Raising a lower bound a few operators at a time: 8 electrons in 6 orbitals of hypofluorous acid

Hypofluorous acid (FHO, SMILES OF). Bond lengths in Å: O–F 1.39; O–H 0.97. We keep 8 electrons in 6 localized RHF/6-31G* orbitals, and freeze the other 10. Filled in the mean field: 1 = σ(O–H), 2 = σ(O–F), 3 = sp(O), 4 = p(F). Empty: 5 = σ*(O–F), 6 = σ*(O–H).

Let a_p and b_p remove an up and a down electron from orbital p, and E_pq = a_p†a_q + b_p†b_q. Then H = Σ h_pq E_pq + ½ Σ (pq|rs) (E_pq E_rs − δ_qr E_ps) is defined by these rounded integrals, with h_pq = h_qp and (pq|rs) = (qp|rs) = (rs|pq). Any others are set to zero. That can drop small repulsion integrals, apart from their mean field, which we add to h. With that and the rounding, this H is only a model of the active space. Energies are in millihartree.
h11 = −4703, h22 = −5084, h33 = −4659, h44 = −4211, h55 = −4367, h66 = −3168, h12 = −252, h13 = −319, h15 = −116, h16 = −687, h23 = −254, h25 = −109, h26 = 45, h35 = −177, h36 = 35, h56 = 4
(11|11) = 875, (11|22) = 504, (11|33) = 583, (11|44) = 324, (11|55) = 555, (11|66) = 709, (22|22) = 802, (22|33) = 528, (22|44) = 674, (22|55) = 731, (22|66) = 427, (33|33) = 909, (33|44) = 330, (33|55) = 608, (33|66) = 511, (44|44) = 926, (44|55) = 611, (44|66) = 291, (55|55) = 736, (55|66) = 467, (66|66) = 664
(12|12) = 26, (13|13) = 23, (15|15) = 36, (16|16) = 178, (23|23) = 34, (24|24) = 39, (25|25) = 238, (26|26) = 12, (35|35) = 66, (36|36) = 38, (45|45) = 27, (56|56) = 19
(11|12) = 9, (11|13) = 32, (11|15) = 12, (11|16) = 104, (11|23) = −7, (11|25) = 154, (11|26) = 19, (11|35) = −25, (11|36) = 52, (11|56) = −2, (22|12) = 43, (22|13) = 2, (22|15) = 41, (22|16) = 105, (22|23) = 39, (22|25) = −68, (22|26) = −5, (22|35) = 70, (22|36) = −18, (22|56) = 9, (33|12) = −11, (33|13) = 8, (33|15) = −25, (33|16) = 165, (33|23) = 8, (33|25) = 182, (33|26) = −27, (33|35) = −15, (33|36) = −54, (33|56) = −44, (44|12) = 22, (44|13) = −5, (44|15) = 28, (44|16) = 36, (44|23) = 8, (44|25) = −227, (44|26) = −14, (44|35) = 56, (44|36) = −11, (44|56) = 12, (55|12) = 28, (55|13) = 14, (55|15) = 26, (55|16) = 136, (55|23) = 25, (55|26) = −8, (55|35) = 46, (55|36) = −14, (66|12) = −2, (66|13) = 10, (66|15) = 3, (66|16) = 14, (66|25) = 117, (66|26) = 17, (66|35) = −15, (66|36) = 44, (66|56) = −6
(12|13) = −7, (12|15) = 29, (12|16) = 14, (12|23) = 11, (12|25) = 5, (12|26) = 11, (12|35) = 17, (12|36) = −4, (12|56) = 17, (13|15) = −11, (13|16) = 26, (13|23) = −14, (13|25) = 12, (13|26) = −3, (13|35) = −21, (13|36) = 19, (13|56) = −5, (15|16) = 6, (15|23) = 14, (15|26) = 15, (15|35) = 23, (15|36) = −4, (15|56) = 22, (16|23) = 3, (16|25) = 66, (16|26) = −11, (16|36) = −17, (16|56) = −7, (23|25) = 18, (23|35) = 44, (23|36) = −18, (23|56) = 4, (24|34) = −2, (24|45) = −30, (25|26) = 7, (25|35) = −12, (25|36) = −2, (25|56) = −10, (26|35) = 2, (26|36) = 6, (26|56) = 13, (34|45) = 2, (35|36) = −25, (35|56) = 8

E₀ is the lowest energy of this finite-basis H for 8 electrons with total spin 0. ⟨H⟩ is linear in the moments γ_pq = ⟨E_pq⟩ and Γ(pq|rs) = ⟨E_pq E_rs⟩ − δ_qr γ_ps, the spin-free one- and two-electron reduced density matrices (RDMs). As H is real, we can take the state to be real, with γ_pq = γ_qp and Γ(pq|rs) = Γ(rs|pq) = Γ(qp|sr). Minimizing ⟨H⟩ over all values of the moments that meet a chosen set of necessary conditions is a semidefinite program, and gives a lower bound (the variational 2-RDM method, or bootstrap).

Our operators are the excitations E_pq, the triplet excitations M_pq = √6 b_p†a_q, the singlet pairs S_pq = b_q a_p + b_p a_q, the triplet pairs T_pq = √6 a_q a_p, the hole pairs S† and T†, and c_p = √2 a_p and c†. The square roots only clear fractions. Averaging a state over all directions of its spin leaves γ and Γ unchanged, so we always do so, for trial states too. Then γ and Γ determine the averages of our operators' products. Normal ordering gives
⟨E_pq†E_rs⟩ = δ_pr γ_qs + Γ(qp|rs)
⟨M_pq†M_rs⟩ = 3δ_pr γ_qs − Γ(qp|rs) − 2Γ(qs|rp)
⟨S_pq†S_rs⟩ = Γ(pr|qs) + Γ(ps|qr)

The N-representability conditions that we impose are:
- Sum rules, two for the number of electrons and one for the total spin: Σ γ_pp = 8, Σ_r Γ(pq|rr) = 7γ_pq and Σ_r Γ(pr|rq) = −2γ_pq.
- Box bounds: 0 ≤ γ_pp ≤ 2, 0 ≤ Γ(pp|qq) ≤ 4, and any other γ is within ±1 and Γ within ±2.
- ⟨A†A⟩ ≥ 0 for each single operator A above.
- The square O†O has ⟨O†O⟩ ≥ 0 for every real combination O of the operators in a chosen basis, so that their moment matrix ⟨A†B⟩ is positive semidefinite. It has a block for each type of operator, and the constant 1 counts as type E. Complete blocks give the P (S, T), Q (S†, T†) and G (E, M) conditions.

This H is small enough to diagonalize, so we do that first. To make a trial state, we take the main kets of the exact lowest state, and optimize and round their amplitudes. This trial state, which we don't normalize, gives an upper bound. In its kets, pq creates the singlet pair a_p†b_q† + a_q†b_p†, and pp creates a_p†b_p†.
ψ = 500|11 22 33 44⟩ − 76|11 33 44 55⟩ − 44|22 33 44 66⟩ − 18|11 22 44 55⟩ − 15|11 23 44 55⟩ − 14|16 25 33 44⟩ − 11|13 22 44 66⟩ − 10|11 22 44 66⟩ − 9|11 22 33 55⟩ + 7|11 22 44 56⟩ + 7|33 44 55 66⟩ + 6|11 25 33 44⟩ − 6|15 26 33 44⟩ − 6|22 33 44 55⟩ − 5|12 33 44 66⟩ − 4|12 33 44 55⟩ − 4|16 22 33 44⟩ + 3|13 22 44 55⟩ + 2|13 44 55 66⟩ + 2|16 33 44 55⟩ + |11 25 36 44⟩
Its energy is U ≈ −22337.970, and its correlation energy, counted from its first ket, is 64. The orbitals hold 1.98, 1.95, 1.99, 2.00, 0.06 and 0.02 electrons. By the gap we mean U minus the lower bound, and by a gain or loss a rise or fall of the lower bound. We also solve with complete blocks beforehand, and use that bound and E₀ to judge our progress and decide when to stop.

We start with these operators in the basis:
Complete blocks: S†, T†
The bound is then −22511.4.

At each step we look for single operators or small groups that would rule out the current minimizer, and shortlist them, mainly by cheap estimates that use ψ. We try each candidate by solving again, and keep the one that raises the bound most per operator. Those that we show or work through are picked afterwards: the winner, and a sample that favours large gains and violations. Choices are made before rounding, and ties or very near ties are broken arbitrarily. Gains, losses and computed bounds follow from the rounded gaps, so a very small gain or loss shows as zero. Moments, matrix entries, weights and other diagnostics are each rounded from unrounded values, so they can disagree in the last digits, or show as zero when small. Numbers are computed in floating point unless they are called proved. Proved bounds are rounded outwards, and the windows between them come from the printed numbers, as do percentages. By the minimizer we mean the optimal moments, taken near their analytic centre if they aren't unique.

The dual solution is a certificate: it writes ⟨H⟩ as the bound plus nonnegative terms, such as weighted squares. A term's slack is its value in ψ, so the slacks add up to the gap and show where the bound, or ψ, falls short. In a tight certificate, an operator's square can therefore have a large weight only if the operator nearly annihilates ψ. A certificate's split into squares isn't unique, so squares that we quote in different places can come from different splits.

Step 1. The gap is 173.4. We try 12 candidates, and show 8.
Terms with most slack, taking at most one from each block: the square of S26† + 0.77 S15† − 0.71 S36† + 0.59 S56† + … with weight 54 has 58; the square of T12† + 0.51 T15† + 0.3 T25† − 0.22 T56† + … with weight 107 has 27.
(a) The minimizer has Γ(56|56) = −1.80 (0.00 in ψ; coefficient 19 in ⟨H⟩, counting every term with this moment), γ55 = 0.11, γ66 = 0.10, Γ(55|66) = 0.16 and Γ(56|65) = −0.02. For O = M56 − M65,
⟨O†O⟩ = [3γ66 − 2Γ(55|66) − Γ(56|65)] + [3γ55 − 2Γ(55|66) − Γ(56|65)] + 6Γ(56|56) = 0.00 + 0.03 − 10.80 = −10.77, against 0.2 in ψ.
Adding M56 and M65 gains 24.7.
(b) The minimizer has Γ(55|55) = 0.03 and Γ(66|66) = 0. For O = S55 + S66,
⟨O†O⟩ = 2Γ(55|55) + 2Γ(66|66) + 4Γ(56|56) = 0.06 + 0.00 − 7.20 = −7.14, against 0.15 in ψ.
Adding S55 and S66 gains 24.7.
(c) The minimizer has Γ(55|56) = −0.92 (0.00 in ψ; coefficient 0 in ⟨H⟩) and γ56 = 0.02. For O = E56 + E65 + 0.7 E55,
⟨O†O⟩ = [γ66 + Γ(56|65)] + [γ55 + Γ(56|65)] + 0.49[γ55 + Γ(55|55)] + 2Γ(56|56) + 1.4[γ56 + Γ(55|56)] + 1.4Γ(55|56) = 0.08 + 0.09 + 0.07 − 3.60 − 1.26 − 1.29 = −5.91, against 0.13 in ψ.
Adding E55, E56 and E65 gains 30.7.
Gains from other candidates: E56 and E65 → 23.3; E56, E65 and E66 → 31.3; M15 and M56 → 16.5; M26 and M56 → 20.6; M56 and M66 → 7.8.
We keep M56 and M65. Since M65 takes an electron from the nearly empty σ*(O–F), it nearly annihilates ψ, and its square averages to only 0.16 there. The new certificate has M65 in the square of M56 − 0.05 M65, with weight 49, and its cross terms with M65 supply 14 of the coefficient 19 of Γ(56|56) in ⟨H⟩.

Step 2. The gap is 148.7. We try 30 candidates, and show 8.
(a) The minimizer has Γ(35|65) = −0.16 (0.00 in ψ; coefficient 16 in ⟨H⟩) and Γ(55|66) = 0.17 (0.00 in ψ). For A = M35 and B = M56,
⟨A†A⟩ = 3γ55 − 2Γ(33|55) − Γ(35|53) = 0.02
⟨A†B⟩ = −3Γ(35|65) = 0.49, ⟨B†B⟩ = 3γ66 − 2Γ(55|66) − Γ(56|65) = 0.00
So O = A − B has ⟨O†O⟩ = −1.0, against 0.07 in ψ.
Adding M35 gains 12.0.
(b) The minimizer has Γ(55|56) = −0.87 (0.00 in ψ; coefficient 0 in ⟨H⟩). For A = M55 and B = M56,
⟨A†A⟩ = 3γ55 − 3Γ(55|55) = 0.24
⟨A†B⟩ = 3γ56 − 3Γ(55|56) = 2.69, ⟨B†B⟩ = 3γ66 − 2Γ(55|66) − Γ(56|65) = 0.00
So O = A − B has ⟨O†O⟩ = −5.1, against 0.07 in ψ.
Adding M55 gains 8.4.
(c) The minimizer has Γ(25|66) = −0.16 (0.00 in ψ; coefficient 234 in ⟨H⟩) and Γ(55|66) = 0.17 (0.00 in ψ). For A = M56 and B = M26,
⟨A†A⟩ = 3γ66 − 2Γ(55|66) − Γ(56|65) = 0.00
⟨A†B⟩ = −2Γ(25|66) − Γ(26|65) = 0.48, ⟨B†B⟩ = 3γ66 − 2Γ(22|66) − Γ(26|62) = 0.09
So O = A − 0.9B has ⟨O†O⟩ = −0.79, against 0.063 in ψ.
Adding M26 gains 21.1.
Gains from other candidates: E65 and E66 → 6.7; M61 → 0.9; M66 → 7.7; S55, S56 and S66 → 7.6; S56 and S66 → 7.5.
We keep M26, which moves an electron from σ*(O–H) to σ(O–F) and flips its spin. Since M26 takes an electron from the nearly empty σ*(O–H), it nearly annihilates ψ, and its square averages to only 0.0065 there. The new certificate has M26 in the square of M56 − 0.59 M26 − 0.04 M65, with weight 63, and its cross terms with M26 supply 150 of the coefficient 234 of Γ(25|66) in ⟨H⟩.

In tables, O combines the new operators, and perhaps some already in the basis, so that its square has a negative average at the minimizer.

Step 3. The gap is 127.6. We try 30 candidates, and show 9.
Terms with most slack: the square of S15† − 0.83 S36† + 0.77 S12† + 0.67 S16† + … with weight 54 has 41; the square of T12† + 0.47 T15† − 0.2 T56† − 0.15 T35† + … with weight 117 has 26.
The off-diagonal moments that lower the minimizer's energy most, relative to ψ, are Γ(25|44) = 0.20 (0.04 in ψ; coefficient −454 in ⟨H⟩), Γ(16|25) = −0.55 (−0.09 in ψ; coefficient 132 in ⟨H⟩) and Γ(16|55) = −0.17 (0.00 in ψ; coefficient 272 in ⟨H⟩).
The minimizer has Γ(56|66) = 0.80 (0.00 in ψ; coefficient −12 in ⟨H⟩), γ66 = 0.10, Γ(55|66) = 0.15, Γ(56|65) = −0.06 and Γ(66|66) = 0.06. For O = M56 + M66,
⟨O†O⟩ = [3γ66 − 2Γ(55|66) − Γ(56|65)] + [3γ66 − 3Γ(66|66)] − 6Γ(56|66) = 0.06 + 0.12 − 4.80 = −4.62, against 0.07 in ψ.
Adding M66 gains 4.2.
Other candidates:
add | O | ⟨O†O⟩ | in ψ | gain
E65, E66 | E65 − 0.9 E66 | −1.3 | 0.10 | 3.4
M15 | M15 − M65 | −0.69 | 0.15 | 5.8
M35 | M35 − M56 | −0.88 | 0.070 | 11.7
M53 | M56 − 0.5 M26 + 0.1 M53 | −0.10 | 0.12 | 4.2
M55 | M55 − M56 | −4.6 | 0.07 | 5.0
S15, S56 | S15 + S56 | −0.48 | 0.052 | 11.4
S55, S56, S66 | S56 + 0.7 S55 − 0.7 S66 | −4.2 | 0.07 | 3.8
S56, S66 | S56 − S66 | −3.0 | 0.05 | 3.6
We keep M35, which moves an electron from σ*(O–F) to sp(O) and flips its spin.

Step 4. The gap is 115.9. We try 28 candidates, and show 10.
Slack in each block or other part of the certificate, leaving out any that rounds to zero: single operators 1, M 6, S† 73, T† 36.
(a) The minimizer has Γ(55|56) = −0.34 (0.00 in ψ; coefficient 0 in ⟨H⟩), γ55 = 0.14, γ56 = 0.03, γ66 = 0.08, Γ(55|55) = 0.11, Γ(55|66) = 0.12 and Γ(56|65) = −0.07. For O = M55 − M56,
⟨O†O⟩ = [3γ55 − 3Γ(55|55)] + [3γ66 − 2Γ(55|66) − Γ(56|65)] − 2[3γ56 − 3Γ(55|56)] = 0.09 + 0.07 − 2.22 = −2.06, against 0.07 in ψ.
Adding M55 gains 11.0.
(b) The minimizer has Γ(16|55) = −0.17 (0.00 in ψ; coefficient 272 in ⟨H⟩), Γ(15|56) = −0.16 (0.00 in ψ; coefficient 44 in ⟨H⟩), Γ(11|55) = 0.15 and Γ(15|51) = −0.03. For O = S56 + 0.9 S15,
⟨O†O⟩ = [Γ(55|66) + Γ(56|65)] + 0.81[Γ(11|55) + Γ(15|51)] + 1.8[Γ(15|56) + Γ(16|55)] = 0.05 + 0.10 − 0.59 = −0.44, against 0.043 in ψ.
Adding S15 and S56 gains 11.0.
(c) The minimizer has Γ(35|66) = 0.12 (0.00 in ψ; coefficient −30 in ⟨H⟩), Γ(33|66) = 0.15 (0.04 in ψ), Γ(36|65) = 0.12 (0.00 in ψ; coefficient 0 in ⟨H⟩) and Γ(36|63) = −0.07. For O = M36 + 0.9 M56,
⟨O†O⟩ = [3γ66 − 2Γ(33|66) − Γ(36|63)] + 0.81[3γ66 − 2Γ(55|66) − Γ(56|65)] − 1.8[2Γ(35|66) + Γ(36|65)] = 0.01 + 0.06 − 0.65 = −0.58, against 0.051 in ψ.
Adding M36 gains 3.9.
Gains from other candidates: E16, E25 and E52 → 16.5; E36 and E56 → 4.7; M15 → 7.7; M16 → 0.8; M66 → 8.5; S11, S16 and S66 → 10.4; S16 and S66 → 9.6.
We keep M55, which flips the spin in σ*(O–F). The new certificate has M55 in the square of M35 − 0.69 M55 − 0.38 M26 + 0.21 M65 + …, with weight 30, and its cross terms with M55 supply −16 of the coefficient −16 of Γ(26|55) in ⟨H⟩.

Step 5. The gap is 104.9. We try 26 candidates, and show 7.
The minimizer has Γ(33|66) = 0.15 (0.04 in ψ) and Γ(55|66) = 0.14 (0.00 in ψ). For A = M36, B = M56 and C = M55,
⟨A†A⟩ = 3γ66 − 2Γ(33|66) − Γ(36|63) = 0.04
⟨A†B⟩ = −2Γ(35|66) − Γ(36|65) = −0.07, ⟨B†B⟩ = 3γ66 − 2Γ(55|66) − Γ(56|65) = 0.04
⟨A†C⟩ = −2Γ(35|56) − Γ(36|55) = −0.11, ⟨B†C⟩ = 3γ56 − 3Γ(55|56) = −0.06, ⟨C†C⟩ = 3γ55 − 3Γ(55|55) = 0.16
So O = A + 0.8B + 0.6C has ⟨O†O⟩ = −0.18, against 0.041 in ψ.
Adding M36 gains 3.7.
Other candidates:
add | O | ⟨O†O⟩ | in ψ | gain
E16, E52, E66 | E16 − 0.6 E66 + 0.3 E52 | −0.29 | 0.16 | 24.4
M15 | M15 − M65 | −0.85 | 0.15 | 15.4
M16 | M16 − M55 | −0.75 | 0.057 | 20.3
M16, M66 | M66 + 0.9 M16 | −0.95 | 0.041 | 21.8
M25 | M56 + 0.9 M25 | −0.90 | 0.17 | 5.4
S15, S56 | S56 + 0.9 S15 | −0.49 | 0.043 | 14.6
We keep M16, which moves an electron from σ*(O–H) to σ(O–H) and flips its spin. The new certificate has M16 in the square of M55 − 0.53 M16 − 0.45 M56 − 0.42 M35 + …, with weight 52, and its cross terms with M16 supply 55 of the coefficient 272 of Γ(16|55) in ⟨H⟩.

Step 6. The gap is 84.6. We try 27 candidates, and show 9.
Slack by part: single operators 1, M 10, S† 40, T† 34.
Terms with most slack: the square of T12† + 0.25 T15† − 0.18 T56† + 0.1 T23† + … with weight 141 has 22; the square of S11† − 0.63 S16† + 0.29 S66† − 0.25 S12† + … with weight 130 has 17.
Off the diagonal, the energy is lowered most by Γ(16|25) = −0.62 (−0.09 in ψ; coefficient 132 in ⟨H⟩), Γ(25|44) = 0.17 (0.04 in ψ; coefficient −454 in ⟨H⟩) and Γ(16|16) = −0.38 (−0.17 in ψ; coefficient 178 in ⟨H⟩).
The minimizer has Γ(55|66) = 0.16 (0.00 in ψ) and Γ(16|25) = −0.62 (−0.09 in ψ; coefficient 132 in ⟨H⟩). For A = M56, B = M26 and C = M51,
⟨A†A⟩ = 3γ66 − 2Γ(55|66) − Γ(56|65) = 0.029
⟨A†B⟩ = −2Γ(25|66) − Γ(26|65) = 0.073, ⟨B†B⟩ = 3γ66 − 2Γ(22|66) − Γ(26|62) = 0.201
⟨A†C⟩ = 3γ16 − Γ(15|56) − 2Γ(16|55) = 0.01, ⟨B†C⟩ = −Γ(15|26) − 2Γ(16|25) = 0.86, ⟨C†C⟩ = 3γ11 − 2Γ(11|55) − Γ(15|51) = 5.57
So O = A − 0.8B + 0.1C has ⟨O†O⟩ = −0.039, against 0.084 in ψ.
Adding M51 gains 1.2.
Other candidates:
add | O | ⟨O†O⟩ | in ψ | gain
E16, E25, E52 | E16 + 0.7 E25 + 0.4 E52 | −0.35 | 0.15 | 25.0
E16, E25, E52, E61 | E16 + E25 + 0.5 E52 + 0.4 E61 | −1.0 | 0.34 | 40.7
M15 | M15 − 0.9 M56 − 0.9 M65 | −0.20 | 0.16 | 1.8
M22 | M22 − 0.4 M26 | −0.039 | 0.015 | 2.1
M25 | M56 + 0.7 M25 | −0.40 | 0.13 | 2.3
M61 | M16 − 0.7 M55 − 0.2 M61 | −0.10 | 0.083 | 3.8
M66 | M66 + 0.7 M16 | −0.10 | 0.027 | 1.5
S22, S26, S55 | S55 − 0.9 S26 + 0.2 S22 | −0.44 | 0.039 | 1.3
We keep E16, E25, E52 and E61. The new certificate has E61 in the square of E25 + 0.47 E16 + 0.21 E52 + 0.14 E61, with weight 176, and its cross terms with E61 supply 49 of the coefficient 132 of Γ(16|25) in ⟨H⟩.

Step 7. The gap is 43.9. We try 29 candidates, and show 7.
Terms with most slack: the square of S11† − 0.34 S16† − 0.3 S13† + 0.28 S33† + … with weight 137 has 12; the square of M56 − 0.49 M26 + 0.24 M16 − 0.12 M55 + … with weight 82 has 5.
add | O | ⟨O†O⟩ | in ψ | gain
E36, E55, E66 | E16 − 0.9 E66 + 0.8 E55 − 0.5 E36 | −0.58 | 0.11 | 13.3
E55, E66 | E16 − 0.8 E66 + 0.7 E55 | −0.41 | 0.088 | 11.4
E66 | E16 − 0.8 E66 + 0.3 E61 | −0.23 | 0.12 | 9.3
M15 | M15 − 0.8 M65 | −0.51 | 0.10 | 6.9
M66 | M16 + M66 | −0.50 | 0.050 | 6.7
S11, S16, S66 | S66 − 0.9 S16 + 0.2 S11 | −0.64 | 0.069 | 10.4
S16, S66 | S16 − 0.9 S66 | −0.48 | 0.031 | 8.5
We keep E66, which counts the electrons in σ*(O–H).

Step 8. The gap is 34.6. We try 29 candidates, and show 10.
add | O | ⟨O†O⟩ | in ψ | gain
1 | E25 − 0.3 E16 + 0.2 E52 − 0.1 | −0.017 | 0.015 | 2.4
E22 | E25 + 0.2 E52 − 0.07 E22 | −0.012 | 0.023 | 2.2
E33 | E25 − 0.3 E16 + 0.2 E52 − 0.07 E33 | −0.017 | 0.022 | 2.1
E44 | E25 − 0.3 E16 + 0.2 E52 − 0.1 E44 | −0.016 | 0.039 | 2.4
E56 | E25 − 0.7 E56 + 0.2 E52 | −0.092 | 0.022 | 1.3
M15 | M15 − M56 | −0.38 | 0.064 | 2.1
M15, M25, M52 | M56 + 0.8 M25 − 0.6 M15 − 0.1 M52 | −0.65 | 0.069 | 7.7
M25 | M56 + 0.8 M25 | −0.30 | 0.15 | 1.8
M32 | M35 − 0.8 M32 + 0.8 M65 | −0.032 | 0.12 | 0.6
S16, S26, S55 | S55 − 0.9 S26 + 0.7 S16 | −0.43 | 0.12 | 1.8
We keep M15, M25 and M52. To see why M25 and M52 go together, note that M25|11 33 44 55⟩ = −M52|11 22 33 44⟩. These kets have amplitudes −76 and 500 in ψ, so they cancel in M25 − 0.15 M52. Its square averages to 0.0066 in ψ, against 0.14 for M25 alone. The new certificate has M52 in the square of M25 + 0.41 M55 − 0.2 M35 − 0.18 M52 + …, with weight 58, and its cross terms with M52 supply 63 of the coefficient 238 of Γ(25|25) in ⟨H⟩.

Step 9. The gap is 26.86. We try 30 candidates, and show 7.
Slack by part: E 4.2, M 7.0, S† 13.0, T† 2.7.
Terms with most slack: the square of S11† − 0.81 S13† + 0.72 S33† − 0.5 S16† + … with weight 51 has 6; the square of M56 − 0.41 M26 + 0.11 M16 − 0.07 M35 + … with weight 65 has 4.0.
add | O | ⟨O†O⟩ | in ψ | gain
E36, E55 | E36 + 0.7 E66 − 0.4 E55 | −0.056 | 0.036 | 4.05
E63 | E25 + 0.8 E16 + 0.2 E52 + 0.2 E61 − 0.1 E63 | −0.018 | 0.031 | 2.81
M23 | M56 − 0.4 M26 − 0.3 M35 − 0.2 M23 − 0.2 M65 | −0.0051 | 0.073 | 0.29
M36 | M36 + 0.8 M56 + 0.6 M55 | −0.15 | 0.041 | 2.52
M53 | M25 − 0.6 M35 + 0.4 M55 − 0.2 M52 + 0.1 M53 | −0.035 | 0.022 | 1.46
M66 | M66 + 0.8 M56 + 0.7 M16 + 0.7 M35 | −0.20 | 0.075 | 1.84
S11, S36, S66 | S66 + 0.8 S36 + 0.1 S11 | −0.17 | 0.018 | 2.89
We keep E63, which moves an electron from sp(O) to σ*(O–H).

Step 10. The gap is 24.05. We try 30 candidates, and show 9.
add | O | ⟨O†O⟩ | in ψ | gain
1 | E16 − 0.4 E25 − 0.4 E66 + 0.1 E61 + 0.1 | −0.013 | 0.014 | 1.92
E33 | E16 − 0.4 E25 − 0.4 E66 + 0.1 E61 + 0.07 E33 | −0.015 | 0.021 | 1.93
E55 | E16 − 0.7 E66 + 0.5 E55 + 0.1 E61 | −0.041 | 0.046 | 2.28
M12 | M65 − 0.8 M15 + 0.7 M12 + 0.7 M35 − 0.4 M26 | −0.045 | 0.15 | 0.57
M32 | M35 + M65 − 0.7 M32 − 0.6 M15 − 0.5 M26 + 0.05 M52 | −0.026 | 0.17 | 0.49
M36 | M36 + 0.8 M56 + 0.5 M55 | −0.14 | 0.041 | 1.77
M44 | M56 − 0.5 M44 + 0.3 M16 − 0.3 M55 | −0.034 | 0.063 | 1.24
M53 | M25 − 0.8 M35 + 0.5 M55 − 0.2 M52 + 0.1 M53 | −0.046 | 0.018 | 1.41
S11, S36, S66 | S66 + 0.7 S36 + 0.1 S11 | −0.14 | 0.015 | 2.28
We keep E55, which counts the electrons in σ*(O–F).

Step 11. The gap is 21.77. We try 30 candidates, and show 10.
(a) The minimizer has Γ(16|22) = −0.18 (−0.03 in ψ; coefficient 210 in ⟨H⟩) and Γ(16|16) = −0.26 (−0.17 in ψ; coefficient 178 in ⟨H⟩). For A = E16, B = E25, C = E61 and D = E22,
⟨A†A⟩ = γ66 + Γ(16|61) = 0.0471
⟨A†B⟩ = Γ(16|52) = 0.0354, ⟨B†B⟩ = γ55 + Γ(25|52) = 0.058
⟨A†C⟩ = Γ(16|16) = −0.255, ⟨B†C⟩ = Γ(16|25) = −0.122, ⟨C†C⟩ = γ11 + Γ(16|61) = 1.95
⟨A†D⟩ = Γ(16|22) = −0.184, ⟨B†D⟩ = γ25 + Γ(22|25) = 0.12, ⟨C†D⟩ = Γ(16|22) = −0.18, ⟨D†D⟩ = γ22 + Γ(22|22) = 3.88
So O = A − 0.4B + 0.1C + 0.07D has ⟨O†O⟩ = −0.010, against 0.017 in ψ.
Adding E22 gains 1.94.
(b) The minimizer has Γ(33|66) = 0.09 (0.04 in ψ) and Γ(35|56) = 0.04 (0.00 in ψ; coefficient 16 in ⟨H⟩). For A = M36, B = M56 and C = M55,
⟨A†A⟩ = 3γ66 − 2Γ(33|66) − Γ(36|63) = 0.03
⟨A†B⟩ = −2Γ(35|66) − Γ(36|65) = −0.048, ⟨B†B⟩ = 3γ66 − 2Γ(55|66) − Γ(56|65) = 0.01
⟨A†C⟩ = −2Γ(35|56) − Γ(36|55) = −0.08, ⟨B†C⟩ = 3γ56 − 3Γ(55|56) = 0.00, ⟨C†C⟩ = 3γ55 − 3Γ(55|55) = 0.09
So O = A + 0.8B + 0.6C has ⟨O†O⟩ = −0.10, against 0.041 in ψ.
Adding M36 gains 1.28.
Gains from other candidates: E11, E22 and E36 → 5.34; E35 → 0.51; E44 → 1.60; M21 → 0.59; M23 → 0.21; M53 → 1.56; M61 → 0.95; S11, S36 and S66 → 1.61.
We keep E22, which counts the electrons in σ(O–F). The sum E22 + E55 counts the electrons in σ(O–F) and σ*(O–F) together, and that number fluctuates much less than its parts: its variance is 0.0095 in ψ, against 0.092 for E22 alone. The new certificate has E22 in the square of E16 − 0.89 E25 − 0.26 E66 + 0.18 E55 + 0.03 E22 + …, with weight 167.

Step 12. The gap is 19.83. We try 30 candidates, and show 6.
Terms with most slack: the square of M56 − 0.24 M26 − 0.11 M15 − 0.09 M35 + … with weight 65 has 3.9; the square of S33† + 0.74 S11† − 0.71 S12† + 0.3 S13† + … with weight 89 has 3.6; the square of E16 + 0.27 E25 − 0.24 E66 + 0.14 E61 + … with weight 370 has 2.7.
Off the diagonal, the energy is lowered most by Γ(25|44) = 0.072 (0.040 in ψ; coefficient −454 in ⟨H⟩), Γ(16|16) = −0.24 (−0.17 in ψ; coefficient 178 in ⟨H⟩), Γ(25|52) = −0.029 (−0.004 in ψ; coefficient 238 in ⟨H⟩) and Γ(16|33) = −0.050 (−0.032 in ψ; coefficient 330 in ⟨H⟩).
add | O | ⟨O†O⟩ | in ψ | gain
E11 | E25 + 0.9 E66 − 0.8 E55 + 0.7 E11 − 0.7 E22 + 0.2 E52 | −0.048 | 0.024 | 2.37
E11, E36 | E36 + 0.9 E66 − 0.6 E55 + 0.5 E11 − 0.5 E22 | −0.083 | 0.015 | 3.40
E36 | E36 + 0.6 E66 − 0.3 E55 | −0.019 | 0.024 | 0.64
M61 | M16 + M25 − 0.2 M52 − 0.2 M61 | −0.083 | 0.078 | 0.74
M63 | M35 − 0.7 M26 + 0.7 M56 + 0.6 M65 + 0.4 M25 + 0.04 M63 | −0.0066 | 0.093 | 0.23
S11, S36, S66 | S66 + 0.7 S36 + 0.1 S11 | −0.086 | 0.015 | 1.06
We keep E11, which counts the electrons in σ(O–H). The sum E11 + E66 counts the electrons in σ(O–H) and σ*(O–H) together, and that number fluctuates much less than its parts: its variance is 0.0038 in ψ, against 0.035 for E11 alone. The new certificate has E11 in the square of E25 − 0.23 E16 − 0.22 E55 + 0.22 E66 + 0.2 E11 + 0.15 E52 + …, with weight 356, and its cross terms with E11 supply 166 of the coefficient 308 of Γ(11|25) in ⟨H⟩.

Step 13. The gap is 17.46. We try 29 candidates, and show 11.
Slack by part: single operators 0.1, E 3.2, M 4.1, S† 7.9, T† 2.2.
(a) The minimizer has Γ(25|52) = −0.016 (−0.004 in ψ; coefficient 238 in ⟨H⟩) and Γ(25|35) = 0.11 (0.06 in ψ; coefficient −24 in ⟨H⟩). For A = E25, B = E16, C = E52 and D = E53,
⟨A†A⟩ = γ55 + Γ(25|52) = 0.0564
⟨A†B⟩ = Γ(16|52) = 0.0261, ⟨B†B⟩ = γ66 + Γ(16|61) = 0.036
⟨A†C⟩ = Γ(25|25) = −0.312, ⟨B†C⟩ = Γ(16|25) = −0.093, ⟨C†C⟩ = γ22 + Γ(25|52) = 1.93
⟨A†D⟩ = Γ(25|35) = 0.112, ⟨B†D⟩ = Γ(16|35) = −0.06, ⟨C†D⟩ = γ23 + Γ(25|53) = 0.00, ⟨D†D⟩ = γ33 + Γ(35|53) = 1.92
So O = A − 0.4B + 0.14C − 0.07D has ⟨O†O⟩ = −0.0075, against 0.0048 in ψ.
Adding E53 gains 1.89.
(b) The minimizer has Γ(16|16) = −0.23 (−0.17 in ψ; coefficient 178 in ⟨H⟩) and Γ(11|66) = 0.020 (0.007 in ψ). For A = M16, B = M65 and C = M61,
⟨A†A⟩ = 3γ66 − 2Γ(11|66) − Γ(16|61) = 0.079
⟨A†B⟩ = −3Γ(16|56) = −0.030, ⟨B†B⟩ = 3γ55 − 2Γ(55|66) − Γ(56|65) = 0.10
⟨A†C⟩ = −3Γ(16|16) = 0.699, ⟨B†C⟩ = 3γ15 − 2Γ(15|66) − Γ(16|65) = 0.01, ⟨C†C⟩ = 3γ11 − 2Γ(11|66) − Γ(16|61) = 5.87
So O = A + 0.3B − 0.1C has ⟨O†O⟩ = −0.012, against 0.019 in ψ.
Adding M61 gains 0.59.
Gains from other candidates: the constant → 0.27; E13 → 0.39; E35 → 0.84; E36 → 1.03; M11 → 0.22; M36 → 0.99; M53 → 1.44; M66 → 0.69; S11, S36 and S66 → 1.03.
We keep E53, which moves an electron from sp(O) to σ*(O–F).

Step 14. The gap is 15.57. We try 30 candidates, and show 10.
add | O | ⟨O†O⟩ | in ψ | gain
E33 | E16 + 0.3 E33 − 0.3 E66 − 0.29 E11 + 0.12 E61 + 0.05 E52 | −0.0011 | 0.0054 | 1.09
E35 | E16 + E35 + 0.1 E53 + 0.1 E61 | −0.023 | 0.012 | 1.04
E36 | E36 + 0.8 E66 − 0.5 E55 + 0.4 E11 − 0.4 E22 | −0.053 | 0.014 | 1.04
M12 | M56 − 0.2 M12 − 0.1 M15 − 0.1 M65 | −0.0024 | 0.060 | 0.19
M31 | M56 − 0.4 M31 | −0.0065 | 0.056 | 0.18
M36 | M36 + 0.9 M55 | −0.045 | 0.013 | 0.70
M36, M53, M66 | M36 − 0.8 M66 + 0.02 M53 | −0.065 | 0.0091 | 2.94
M36, M61, M63 | M36 + 0.7 M55 + 0.04 M61 − 0.04 M63 | −0.055 | 0.010 | 3.03
M61 | M16 + 0.9 M25 − 0.2 M52 − 0.15 M61 | −0.056 | 0.040 | 0.71
S11, S36, S66 | S66 + 0.7 S36 + 0.1 S11 | −0.073 | 0.015 | 0.99
We keep E33, which counts the electrons in sp(O). The new certificate has E33 in the square of E16 + 0.31 E25 − 0.22 E66 + 0.15 E33 + 0.13 E61 + …, with weight 400, and its cross terms with E33 supply 135 of the coefficient 330 of Γ(16|33) in ⟨H⟩.

Step 15. The gap is 14.48. We try 30 candidates, and show 7.
Terms with most slack: the square of S33† + 0.67 S11† − 0.63 S12† + 0.31 S23† + … with weight 90 has 3.3; the square of M56 − 0.35 M35 − 0.24 M15 + 0.24 M55 + … with weight 30 has 1.9; the square of E16 − 0.25 E66 − 0.18 E11 + 0.15 E25 + … with weight 413 has 1.5.
Off the diagonal, the energy is lowered most by Γ(16|16) = −0.23 (−0.17 in ψ; coefficient 178 in ⟨H⟩), Γ(25|44) = 0.054 (0.040 in ψ; coefficient −454 in ⟨H⟩) and Γ(16|33) = −0.050 (−0.032 in ψ; coefficient 330 in ⟨H⟩).
add | O | ⟨O†O⟩ | in ψ | gain
E26 | E26 − 0.7 E16 − 0.1 E61 | −0.020 | 0.0048 | 0.79
E26, E35, E36 | E26 − 0.9 E16 − 0.6 E35 + 0.3 E36 − 0.2 E61 | −0.043 | 0.027 | 3.22
E44 | E16 + 0.36 E33 − 0.35 E44 + 0.1 E61 + 0.05 E52 − 0.03 E63 | −0.0056 | 0.0025 | 0.26
M36 | M36 + 0.8 M56 + 0.7 M55 | −0.076 | 0.042 | 0.71
M63 | M35 + 0.8 M16 + 0.6 M65 + 0.4 M26 + 0.05 M63 | −0.0050 | 0.10 | 0.18
M66 | M56 + 0.8 M66 + 0.7 M55 | −0.039 | 0.061 | 0.64
S11, S36, S66 | S66 + 0.6 S36 + 0.1 S11 | −0.061 | 0.013 | 0.76
We keep E26, E35 and E36. Note that E35|11 22 44 55⟩ = E53|11 22 33 44⟩. These kets have amplitudes −18 and 500 in ψ, so they cancel in E35 + 0.036 E53. Its square averages to 0.0022 in ψ, against 0.0047 for E35 alone. The new certificate has E35 in the square of E35 − 0.87 E36 − 0.43 E26 + 0.31 E22 + …, with weight 80, and its cross terms with E35 supply 50 of the coefficient 140 of Γ(22|35) in ⟨H⟩.

With 23 operators added, the bound is −22349.23 and the gap is 11.26. We stop here to keep the program small.

Gains from completing one block: E → 3.74; M → 4.80; S → 3.28; T → 0.00.
Completing every block, which gives all of P, Q and G, would leave a gap of 3.04. Adding the T1 and T2 conditions as well, ⟨O†O + OO†⟩ ≥ 0 for every cubic O, would leave 0.696.

To see which of the first 14 choices still matter, we take each out of the final basis in turn:
operators | gain when added | loss if removed now
M56, M65 | 24.7 | 33.8
M26 | 21.1 | 1.61
M35 | 11.7 | 0.36
M55 | 11.0 | 9.13
M16 | 20.3 | 0.95
E16, E25, E52, E61 | 40.7 | 61.8
E66 | 9.3 | 10.23
M15, M25, M52 | 7.7 | 6.04
E63 | 2.81 | 2.02
E55 | 2.28 | 5.24
E22 | 1.94 | 3.14
E11 | 2.37 | 3.41
E53 | 1.89 | 2.37
E33 | 1.09 | 0.60

Call an orbital full if it holds over 1.5 electrons in ψ, empty if under 0.5, and otherwise half-full. This is what the bound loses when a whole class of operators is taken out of the basis, leaving aside the constant and any linear operators:
block | takes electrons from | puts them into | operators | loss
E | full | full | 3 | 6.95
E | empty | full | 5 | 66.1
E | full | empty | 4 | 60.1
E | empty | empty | 2 | 15.38
M | empty | full | 5 | 10.66
M | full | empty | 1 | 0.98
M | empty | empty | 3 | 38.4
S† | – | full, full | 10 | 5089
S† | – | empty, full | 8 | 3809
S† | – | empty, empty | 3 | 297
T† | – | full, full | 6 | 1151
T† | – | empty, full | 8 | 1097
T† | – | empty, empty | 1 | 0.46

The sum-of-squares certificate for the conditions that we chose, rounded to rational numbers and verified in exact arithmetic, proves E₀ ≥ −22349.23. These are some of its main squares:
weight | operator | slack
442 | E25 − 0.22 E22 − 0.18 E55 + 0.16 E52 + … | 0.6
400 | E16 − 0.25 E66 − 0.16 E11 + 0.13 E55 + … | 1.2
236 | S33† + 0.2 S23† − 0.13 S36† + 0.08 S25† + … | 0.4
170 | S11† + 0.14 S16† + 0.12 S66† + 0.07 S25† + … | 1.0
79 | E35 − 0.88 E36 − 0.42 E26 − 0.35 E11 + … | 0.2
42 | M25 − 0.15 M52 + 0.12 M15 + 0.09 M56 + … | 0.3
The sum E22 + E55 counts the electrons in σ(O–F) and σ*(O–F) together, and that number fluctuates much less than its parts: its variance is 0.0095 in ψ, against 0.10 for E55 alone.

With the trial state, we have proved −22349.23 ≤ E₀ ≤ −22337.96, a window of 11.27, or 18% of ψ's correlation energy. Our earlier diagonalization gave E₀ ≈ −22338.64, so the lower bound is off by 10.59 and the upper by 0.68.